Sum-rule bounds on the π polarizability of [OCHCHCHCHCHO]⁻

C₅H₅O₂⁻ is the planar all-trans zigzag O–CH–CH–CH–CH–CH–O, numbered 1 to 7 in that order. Its chain bonds lie in the yz plane at ±30° to +y, with the even atoms towards +z, and all its angles are 120°. Its bonds, and their symmetric copies, are O1–C2 = 1.25, C2–C3 = 1.43, C3–C4 = 1.41 and C–H = 1.09 Å. Ĥ is the Coulomb Hamiltonian of 8 π electrons (44 more are frozen) in 7 orbitals: π₁² π₂² π₃² π₄² of Hartree–Fock (RHF) in cc-pVDZ, and the 3 virtual π combinations closest to the STO-3G space. Its rounded integrals define a finite-basis problem, not the continuum one. Energies are in Eh, with totals counted from E(RHF) = −341.978 Eh. The Fock levels are π₁ −0.356 (21% each on O1 and O7), π₂ −0.343 (28% each on O1 and O7), π₃ −0.241 (34% on C4), π₄ −0.090 (35% each on C3 and C5), π₅ 0.338 (32% on C4), π₆ 0.480 (29% each on C2 and C6) and π₇ 0.571 (26% on C4). Percentages are uncertified weights of orbitals on atoms and, below, of vectors in excitations i → a of the RHF determinant (only the largest are listed).

ψ is the lowest of 254 ¹A₁ states (in C₂v). An excited state n, at ω above it, has strength s = |⟨n|Y|ψ⟩|², where Y sums the electrons' coordinates. Bound α_yy = 2Σs/ω, and likewise α_zz, in atomic units, from the sums m_k = Σsωᵏ, which are expectation values in ψ, and a sharp floor under ω. Bounds are rounded outwards. Widths are taken from the printed bounds; other table entries, intermediate steps and diagnostics use unrounded values.

Y takes ψ into 236 excited ¹B₂ states, as 81% π₄ → π₅. The lowest (83% π₄ → π₅) has ω ≥ Δ = 0.211. Both ψ and Δ come from an untimed diagonalization, and are then verified. The sums are m₀ = 14.0802, m₁ = 3.23378, m₂ = 0.837591 and m₃ = 0.281281. Putting every ω at Δ gives Unsöld's α_yy ≤ 2m₀/Δ = 28.160/0.211 ≈ 134. The mean is a₁ = m₁/m₀ = 0.22967, so by convexity α_yy ≥ 28.160/0.22967 ≈ 122.6. With the variance b₁² = m₂/m₀ − a₁² ≈ 0.006739, the worst case is a 2×2 matrix with elements a₁, b₁ and a* that has one level at Δ. That needs a* = 0.211 + 0.006739/(0.22967 − 0.211) ≈ 0.5720, so α_yy ≤ 28.160/(0.22967 − 0.006739/0.5720) ≈ 129.3. From m₃ the true element is a₂ ≈ 0.7073, and 28.160/(0.22967 − 0.006739/0.7073) ≈ 127.91 is a lower bound again. In general the sums through m_2k fix k Lanczos steps, and α_yy = 2m₀/(a₁ − b₁²/(a₂ − b₂²/…)). As the derivatives of 1/ω alternate in sign, this is too low when cut off after a_k (Gauss), and too high when closed by the a* that puts a pole at Δ (Radau):
k | a_k | b_k | a* | α_yy ≥ | ≤ | width/middle
1 | 0.2297 | 0.08209 | 0.5720 | 122.6 | 129.3 | 5.3%
2 | 0.7073 | 0.2809 | 0.7941 | 127.91 | 128.84 | 0.72%
3 | 0.9409 | 0.2835 | 0.7583 | 128.66 | 128.78 | 0.093%
4 | 1.191 | 0.4772 | 0.7372 | 128.735 | 128.762 | 0.021%

The 4 steps take 0.6 ms. At k = 2, Gauss puts the rounded strengths 13.70 at 0.216 and 0.38 at 0.721, and Radau 13.24 at 0.211, 0.78 at 0.482 and 0.06 at 1.038. The uncertified spectrum's main lines are 13.3 at 0.211 (83% π₄ → π₅) and 0.411 at 0.459 (45% π₃ → π₆). Radau's pole at Δ gives 97% of its bound, and the real level 97% of α_yy. The upper side has 9.0% of the unrounded slack. The oscillator strengths sum to 2m₁ = 6.47, against 8 active electrons.

Z takes ψ into 253 excited ¹A₁ states, as 27% π₁ → π₇, 25% π₂ → π₆ and 16% π₃ → π₅. The lowest (41% π₄ → π₆) has ω ≥ Δ = 0.318. Here m₀ = 1.895, so α_zz ≤ 3.790/0.318 ≈ 12.0, and then:
k | a_k | b_k | a* | α_zz ≥ | ≤ | width/middle
1 | 0.5345 | 0.1372 | 0.4050 | 7.09 | 7.77 | 9.2%
2 | 0.6683 | 0.3060 | 0.6737 | 7.48 | 7.60 | 1.6%
3 | 0.8355 | 0.2895 | 0.8358 | 7.571 | 7.587 | 0.21%

By each table's last row, the difference α_yy − α_zz lies in [121.148, 121.191], and its sign is settled at k = 1. At a frequency ν < 0.211, 2/ω becomes 1/(ω − ν) + 1/(ω + ν). At k = 4, the ν² coefficient of α_yy lies in [2819.3, 2825.1], and α_yy(ν) in:
ν | k = 1 | k = 2 | k = 4
0.063 | [132.5, 141.7] | [139.7, 141.2] | [141.009, 141.066]
0.13 | [180, 208] | [200.0, 205.9] | [205.14, 205.54]
0.19 | [388, 674] | [562, 668] | [651, 665]

Changing C3–C4 from 1.41 Å, with new orbitals:
C3–C4 | Δ | m₀ | a₁ | b₁ | α_yy at k = 1 | at k = 4
1.20 Å | 0.236 | 12.91 | 0.2546 | 0.0799 | [101.4, 106.1] | [105.493, 105.521]
1.60 Å | 0.178 | 15.42 | 0.2061 | 0.0936 | [149, 164] | [162.953, 163.000]
1.70 Å | 0.160 | 16.10 | 0.1951 | 0.0999 | [165, 187] | [184.86, 185.00]

So α_yy rises at each step from 1.20 Å to 1.70 Å.